Bounds on the barrier to linearity of HCS

HCS lies in the yz plane, with z pointing from C to S and H on the +y side. The geometries, and the symmetries whose lowest states are wanted, are (each labelled in its own group):
∠HCS | C–H | C–S | state | configuration
132° | 1.10 Å | 1.57 Å | ²A′ in Cs | 6a′² 7a′² 8a′² 9a′² 2a″² 10a′¹
150° | 1.09 Å | 1.56 Å | ²A′ in Cs | 6a′² 7a′² 8a′² 9a′² 2a″² 10a′¹
180° | 1.08 Å | 1.55 Å | ²B₁ in C₂v | 5σ² 6σ² 7σ² 2π⁴ 3π¹

At each geometry Ĥ is the Coulomb Hamiltonian of 11 electrons (12 more are frozen) in 9 orbitals: the highest occupied orbitals of restricted Hartree–Fock in cc-pVTZ, and the virtual combinations that complete the STO-3G space by largest overlap. Its rounded integrals define a finite-basis problem, not the continuum one. Bound the energy differences, in mEh, from k Lanczos steps on each Hartree–Fock (HF) determinant. Bounds are rounded outwards. Widths are taken from the printed bounds; other table entries, intermediate steps and diagnostics use unrounded values.

As exceptions, Ritz differences, bounds on differences and percentages based on them come from bounds that are already rounded. The percentage after “at least” is rounded down.

Count each spectrum from its own HF energy (−435.923 Eh at 132°), so that the first Lanczos element is a₁ = 0. Later diagonal elements are a_k, and off-diagonal ones b_k. β is the second level rounded down, proved by an untimed Cholesky factorization of the whole matrix with its lowest state lifted. Percentages are the largest uncertified weights of excitations.
∠HCS | HF energy | states | second level | β | largest part of b₁² | b₁ | a₂ | b₂
132° | 0 | 3080 | 73% 9a′ → 10a′ | 81 | 9.8% 2a″² → 3a″² | 364.97 | 1734.02 | 759.96
150° | 2.96374 | 3080 | 66% 9a′ → 10a′ | 101 | 9.9% 2a″² → 3a″² | 363.56 | 1747.41 | 762.95
180° | 13.00945 | 1512 | 94% 2π → 3π | 111 | 19% 2π² → 3π² | 362.89 | 1751.67 | 771.76

The lowest Ritz value U is an upper bound, and Temple's U − σ²/(β − U) a lower one. Lehmann's, the best from the same moments, is the lowest level after adding the diagonal element that makes β an eigenvalue. Take k = 2. At 132°, U = 1734.02/2 − √(1734.02²/4 + 364.97²) ≈ −73.69, with the residual σ = 759.96×73.69/√(364.97² + 73.69²) = 150.41, so Temple gives −73.69 − 150.41²/154.69 ≈ −220.0. Lehmann's extra element is 81 + 759.96²/(1734.02 − 81 + 364.97²/81) = 256.1, which gives −199.8. At 180°, U = 1751.67/2 − √(1751.67²/4 + 362.89²) ≈ −72.20, with the residual σ = 771.76×72.20/√(362.89² + 72.20²) = 150.60, so Temple gives −72.20 − 150.60²/183.20 ≈ −196.1. Lehmann's extra element is 111 + 771.76²/(1751.67 − 111 + 362.89²/111) = 321.7, which gives −178.3.

To enclose the difference between 180° and 132° (uncertified, 14.76), start from that of the HF energies, add a bound on the first one's correlation energy, and subtract the opposite bound on the second's. The correlation energies shown use Lehmann's bound:
k | ms | correlation, 132° | correlation, 180° | Ritz difference (no bound) | Temple | Lehmann | width/difference
1 | 11 | [−1644.6, 0] | [−1186.5, 0] | 13.0 | [−1173.5, 1657.7] | [−1173.5, 1657.7] | 190
2 | 23 | [−199.8, −73.6] | [−178.3, −72.2] | 14.4 | [−109.5, 160.9] | [−91.7, 140.7] | 16
3 | 34 | [−117.2, −83.8] | [−111.0, −82.8] | 14.01 | [−26.7, 61.8] | [−14.2, 47.5] | 4.2
4 | 46 | [−100.3, −87.5] | [−96.1, −86.4] | 14.11 | [−1.9, 36.9] | [4.4, 27.0] | 1.5
6 | 67 | [−92.7, −89.8] | [−90.3, −88.3] | 14.51 | [10.1, 21.3] | [12.5, 17.5] | 0.34
8 | 88 | [−91.21, −90.43] | [−89.27, −88.76] | 14.68 | [13.38, 16.70] | [14.16, 15.46] | 0.088
10 | 110 | [−90.88, −90.64] | [−89.06, −88.92] | 14.73 | [14.37, 15.50] | [14.58, 14.97] | 0.026
12 | 130 | [−90.774, −90.706] | [−88.999, −88.966] | 14.75 | [14.660, 14.935] | [14.716, 14.818] | 0.0069
16 | 180 | [−90.733, −90.727] | [−88.983, −88.980] | 14.76 | [14.745, 14.777] | [14.753, 14.763] | 0.00068

Against the uncertified −90.73 and −88.98, the printed upper bounds at k = 4 are off by 3.23 and 2.58, which cancel to 0.65 in their difference. In the enclosure they add, along with Lehmann's 9.57 and 7.12, to 22.5 before its own rounding. The first row to prove that 180° lies above 132° is k = 4. Correlation within this space raises the difference by at least 13%.

∠HCS | largest weights (uncertified) | correlation, k = 16 | above 132° | kJ/mol | CCSD(T), kJ/mol
132° | 92% ROHF and 1.9% 2a″² → 3a″² | [−90.733, −90.727] | 0 | 0 | 0
150° | 92% ROHF and 1.9% 2a″² → 3a″² | [−89.191, −89.187] | [4.499, 4.510] | [11.81, 11.85] | 11
180° | 92% ROHF and 3.2% 2π² → 3π² | [−88.983, −88.980] | [14.753, 14.763] | [38.73, 38.77] | 34.9

No other symmetry of the same spin in this space falls below these bounds. So in this model any path from 132° through the 180° geometry climbs at least 38.73 kJ/mol; other paths are not bounded. The last column, uncertified, correlates the valence electrons in all of cc-pVTZ. It puts 180° 9.9% below the middle of its interval, an effect of the small space that the bounds do not cover.